TM gap above band 4 of a hexagonal photonic crystal of round rods, with plane group p3

Light in the plane of an infinite crystal obeys −∇²E = (2πν)² εE, for the field perpendicular to the plane, where ν is 1 over the vacuum wavelength. The cell is spanned by two unit vectors 120° apart. With centres in fractional coordinates, ε = 4 in a disc of radius 0.1 centred at (0, 0); ε = 4 in discs of radius 0.07 centred at (1/2, 0.1), (0.6, 1/2) and (0.9, 0.4); and ε = 1 elsewhere. Bound max ν₄(k) and min ν₅(k) over the Brillouin zone.

Bounds, including that on |k|, are rounded outwards (lower ones down, upper ones up). So are the percentages that bound gap/midgap, which come from the printed bounds on ν.

Wave vectors are listed in the reciprocal basis, so exp(2πi G·r) is periodic for integers G = (h, j), and |G|² = (4/3)[h² + hj + j²]. The discs fill f = π×0.1²/(√3/2) ≈ 0.03628 and 3×π×0.07²/(√3/2) ≈ 0.05333 of the cell. So ε has mean 1.269 and Fourier coefficients 3 × Σ f F S, where F = 2J₁(x)/x at x = 2π|G| × radius, and S is the mean of exp(−2πi G·r) over the centres. These are the first few, with each entry calculated from unrounded values:

G | G² | x | F | S | coefficient
(1, 0) | 4/3 | 0.73, 0.51 | 0.936, 0.968 | 1, −0.333 + 0.392i | 0.050 + 0.061i
(1, 1) | 4 | 1.26, 0.88 | 0.815, 0.906 | 1, −0.103 − 0.317i | 0.074 − 0.046i
(2, 0) | 16/3 | 1.45, 1.02 | 0.759, 0.876 | 1, 0.539 | 0.158
(1, 2) | 28/3 | 1.92, 1.34 | 0.605, 0.791 | 1, −0.476 + 0.830i | 0.006 + 0.105i
(2, 1) | 28/3 | 1.92, 1.34 | 0.605, 0.791 | 1, 0.270 − 0.196i | 0.100 − 0.025i
(3, 0) | 12 | 2.18, 1.52 | 0.514, 0.737 | 1, −0.333 + 0.634i | 0.017 + 0.075i
(2, 2) | 16 | 2.51, 1.76 | 0.393, 0.660 | 1, −0.064 − 0.438i | 0.036 − 0.046i

Write [g] for a function's matrix in the kept plane waves. Ritz's method, with [ε], gives upper bounds. By Cauchy–Schwarz, multiplication by a positive g is at least the operator that is [1/g]⁻¹ on those waves and 0 on the rest. Apply that to g = c − ε, with a constant c > 4. The omitted waves then decouple and see ε = c. So replacing [ε] by c − [1/g]⁻¹ gives lower bounds, so long as each omitted wave has |k + G|² ≥ cν².

Symmetry and time reversal leave 1/6 of the zone, a triangle with corners Γ = (0, 0), K′ = (2/3, −1/3) and K = (1/3, 1/3). There |k| ≤ 0.667, so c = (least omitted |G| − 0.667)²/1.3², rounded down, serves up to ν = 1.3. Where a coarse search puts the edges:

waves | next G² | c | ν₄ at K′ | ν₅ at Γ | time
13 | 16/3 | 1.59 | ≤ 1.051, no lower bound | ≤ 1.095, no lower bound | 5 ms
43 | 52/3 | 7.23 | [0.965, 1.019] | [1.065, 1.085] | 17 ms
121 | 48 | 23.1 | [1.0048, 1.0098] | [1.0800, 1.0819] | 71 ms
349 | 388/3 | 67.8 | [1.0081, 1.0092] | [1.08121, 1.08158] | 1.2 s

With 349 waves, the symmetry points and corners have:

k | vacuum ν² | ν₄ | ν₅
Γ | 0, 4/3 (×6) | [0.957, 0.959] | [1.081, 1.082]
M = (1/2, 0) | 1/3 (×2), 1 (×2), 7/3 (×4) | [0.890, 0.892] | [1.199, 1.201]
K′ | 4/9 (×3), 16/9 (×3) | [1.008, 1.010] | [1.219, 1.221]

The quadratic form is convex in k. So on a triangle, the top Ritz value in the centre's four lowest states is greatest at a corner, and bounds ν₄ from above. Five triangles give ν₄ ≤ 1.0688:

corners | its ν there
Γ, (1/3, −1/6), (1/6, 1/6) | 1.0068, 0.9926, 0.9942
(1/6, 1/6), (1/3, −1/6), K | 0.9841, 1.0351, 1.0688
(1/3, −1/6), (1/2, 0), (1/3, 1/12) | 1.0100, 0.8938, 0.9399
(1/3, −1/6), K′, (1/2, 0) | 0.9843, 1.0518, 0.9223
(1/3, 1/12), (1/2, 0), K | 0.9358, 0.9069, 1.0666

For ν₅, take the lower-bound form, replace it by its tangent in k at the centre, and add a large penalty, of rank four, on its own four lowest states there. The least eigenvalue is then at most ν₅², and concave in k, so it's least at a corner. Five triangles give ν₅ ≥ 1.0470:

corners | its ν there
Γ, (1/6, −1/12), (1/6, 1/6) | 1.0470, 1.0651, 1.0944
(1/6, −1/12), (1/3, −1/6), (1/6, 1/6) | 1.0704, 1.0940, 1.0744
(1/6, 1/6), (1/3, −1/6), (1/3, 1/12) | 1.0867, 1.0690, 1.1671
(1/6, 1/6), (1/3, 1/12), K | 1.1110, 1.1535, 1.1960
(1/3, −1/6), K′, K | 1.0727, 1.1393, 1.0892

Now bisect the worst cell repeatedly, each half keeping its parent's bound if that is better.

triangles | max ν₄ ≤ | min ν₅ ≥ | gap/midgap ≥ | time
1 + 1 | 1.1116 | 0.9642 | not proved | 0.5 s
5 + 5 | 1.0688 | 1.0470 | not proved | 2.9 s
20 + 20 | 1.0136 | 1.0760 | 5.9% | 12 s
80 + 80 | 1.0092 | 1.0809 | 6.8% | 47 s
80 + 240 | 1.0092 | 1.0810 | 6.8% | 110 s

So 1.0092 < ν < 1.0810 has no TM mode. Conversely ν₄ ≥ 1.0081 at K′ and ν₅ ≤ 1.0815 at (1/32, 0), which encloses both edges and limits the ratio to 7.1%. Before rounding, the cutoff's uncertainty in those two levels makes up nearly all of the enclosures' combined width. Those two Ritz states hold 62% and 17% of their electric energy where ε = 4.

TE modes fill this gap: band 4 runs from below 0.962 at M = (1/2, 0) to above 1.224 at K′.

With 151 waves and other sizes:

radius | max ν₄ | min ν₅
0.085, 0.055 | [1.075, 1.082] | [1.103, 1.106]
0.095, 0.065 | [1.026, 1.033] | [1.087, 1.090]
0.105, 0.075 | [0.981, 0.988] | [1.070, 1.074]
0.115, 0.085 | [0.940, 0.946] | [1.050, 1.055]

Raising ε anywhere lowers every frequency, so 1.033 < ν < 1.07 stays free of TM modes even if each radius errs independently by up to 0.005.